A one-dimensional atom A₆B with contact forces

The real line holds six bosons A of mass 1 and charge −1 and a fixed centre B of charge 6. H = Σpᵢ²/2mᵢ + Σgᵢⱼδ(xᵢ − xⱼ) over 21 pairs (ħ = 1), with the charges' products g(AA) = 1 and g(AB) = −6. Is A₆B stable, and where is the bottom E of its spectrum?

Decimal bounds, including those on the margin of stability, are rounded outwards (lower ones down, upper ones up). Percentages come from the printed bounds.

A pair of reduced mass μ has the cusp exp(−κ|x|), with κ = −μg: κ(AA) = −1 × 1/2 = −1/2 and κ(AB) = 6 × 1 = 6. So AB is bound at −½ × 6 × 6 = −18.

Share each particle's kinetic energy equally among its attractive pairs (one for A), which then have reduced masses μ(AB) = 1. Dropping the AA repulsion leaves E ≥ −Σμg²/2 = −108.

Barta: E is at least the least Hψ/ψ of any positive ψ. The product ψ of the 21 cusps cancels every δ, and decays in each gap at the rate a = Σκ of the pairs spanning it. With vᵢ = −∂ᵢ ln ψ/mᵢ, the four orderings up to reflection have
ordering | a | v | Hψ/ψ = −Σ½mv² | probability
AAAAAAB | 7/2, 8, 27/2, 20, 55/2, 36 | −7/2, −9/2, −11/2, −13/2, −15/2, −17/2, 0 | −49/8 − 81/8 − 121/8 − 169/8 − 225/8 − 289/8 = −467/4 | 0.0137
AAAAABA | 7/2, 8, 27/2, 20, 55/2, 7/2 | −7/2, −9/2, −11/2, −13/2, −15/2, 0, 7/2 | −49/8 − 81/8 − 121/8 − 169/8 − 225/8 − 49/8 = −347/4 | 0.1412
AAAABAA | 7/2, 8, 27/2, 20, 8, 7/2 | −7/2, −9/2, −11/2, −13/2, 0, 9/2, 7/2 | −49/8 − 81/8 − 121/8 − 169/8 − 81/8 − 49/8 = −275/4 | 0.4855
AAABAAA | 7/2, 8, 27/2, 27/2, 8, 7/2 | −7/2, −9/2, −11/2, 0, 11/2, 9/2, 7/2 | −49/8 − 81/8 − 121/8 − 121/8 − 81/8 − 49/8 = −251/4 | 0.3596
The least value, in AAAAAAB, proves E ≥ −467/4 = −116.7500. The probabilities go as 1/Πa, halved for AAABAAA with no separate mirror image, and averaging with their unrounded values gives E ≤ −6421/92 ≤ −69.7934.

The v need not be a gradient. Squaring ∂ᵢ + mᵢvᵢ proves E ≥ −max Σ½mv² whenever the separation speeds of two neighbours, before and after their exchange, add up to at least −2g: −2 for AA and 12 for AB. The centre B keeps v = 0. The optimum rounds to this, with v reversed and negated in mirror images.
ordering | v | Σ½mv²
AAAAAAB | −2.05, −3.05, −4.05, −5.05, −6.05, −7.05, 0 | 70.8575
AAAAABA | −2.63, −3.63, −4.63, −5.63, −6.63, 0, 4.95 | 70.8435
AAAABAA | −3.21, −4.21, −5.21, −6.21, 0, 5.37, 4.37 | 70.8351
AAABAAA | −3.79, −4.79, −5.79, 0, 5.79, 4.79, 3.79 | 70.8323
In AAAABAA, for instance, AA has 2 × (−1) = −2, AB has 6.21 + 5.79 = 12 with AAABAAA and BA has 5.37 + 6.63 = 12 with AAAAABA. Hence E ≥ −70.8575.

For an upper bound, let the rate in a gap depend freely on the two groups that it separates: a = 3.8 for A–A₅B, 33.7 for B–A₆, 8.4 for A₂–A₄B, 26.6 for AB–A₅, 13.8 for A₃–A₃B and 19.9 for A₂B–A₄.
ordering | probability | v | Σ½mv² | contacts Σga
AAAAAAB | 0.0172 | −3.8, −4.6, −5.4, −6.1, −6.7, −7.1, 0 | 98.64 | 3.8 + 8.4 + 13.8 + 19.9 + 26.6 − 202.2 = −129.7
AAAAABA | 0.1524 | −3.8, −4.6, −5.4, −6.1, −6.7, 0, 3.8 | 80.65 | 3.8 + 8.4 + 13.8 + 19.9 − 159.6 − 22.8 = −136.5
AAAABAA | 0.4825 | −3.8, −4.6, −5.4, −6.1, 0, 4.6, 3.8 | 68.79 | 3.8 + 8.4 + 13.8 − 119.4 − 50.4 + 3.8 = −140
AAABAAA | 0.3479 | −3.8, −4.6, −5.4, 0, 5.4, 4.6, 3.8 | 64.76 | 3.8 + 8.4 − 82.8 − 82.8 + 8.4 + 3.8 = −141.2
The unrounded entries give E ≤ −70.0016, and sums of 3, 8 and 24 such functions, which lack in–out correlation between identical particles, give −70.0204, −70.0372 and −70.0515 (0.75 s).

Against E ≤ −70.0515, relative gaps are 54% for shared kinetic energy, 67% for Barta and 1.1% for the unrounded v, whose bound is −70.8367 (10 ms). Dropping the AA repulsion lowers that to −108.000. Uncertified, the optimum's multipliers (and the trial state) give probability 0.465 (0.483) to AAAABAA, 0.305 (0.345) to AAABAAA and 0.195 (0.155) to AAAAABA, the trial state's three likeliest orderings, while ⟨δ⟩ is 1.95 (2.07) for AA and 4.75 (4.75) for AB.

The same bound on the fragments gives thresholds of at least −64.3850 for A + A₅B, at least −56.1285 for A₂ + A₄B, at least −45.8134 for A₃ + A₃B, at least −33.1877 for A₂B + A₄, −18 for AB + A₅ and 0 for B + A₆. So A₆B is stable, by at least 5.6665, or about 8.1% of |E|.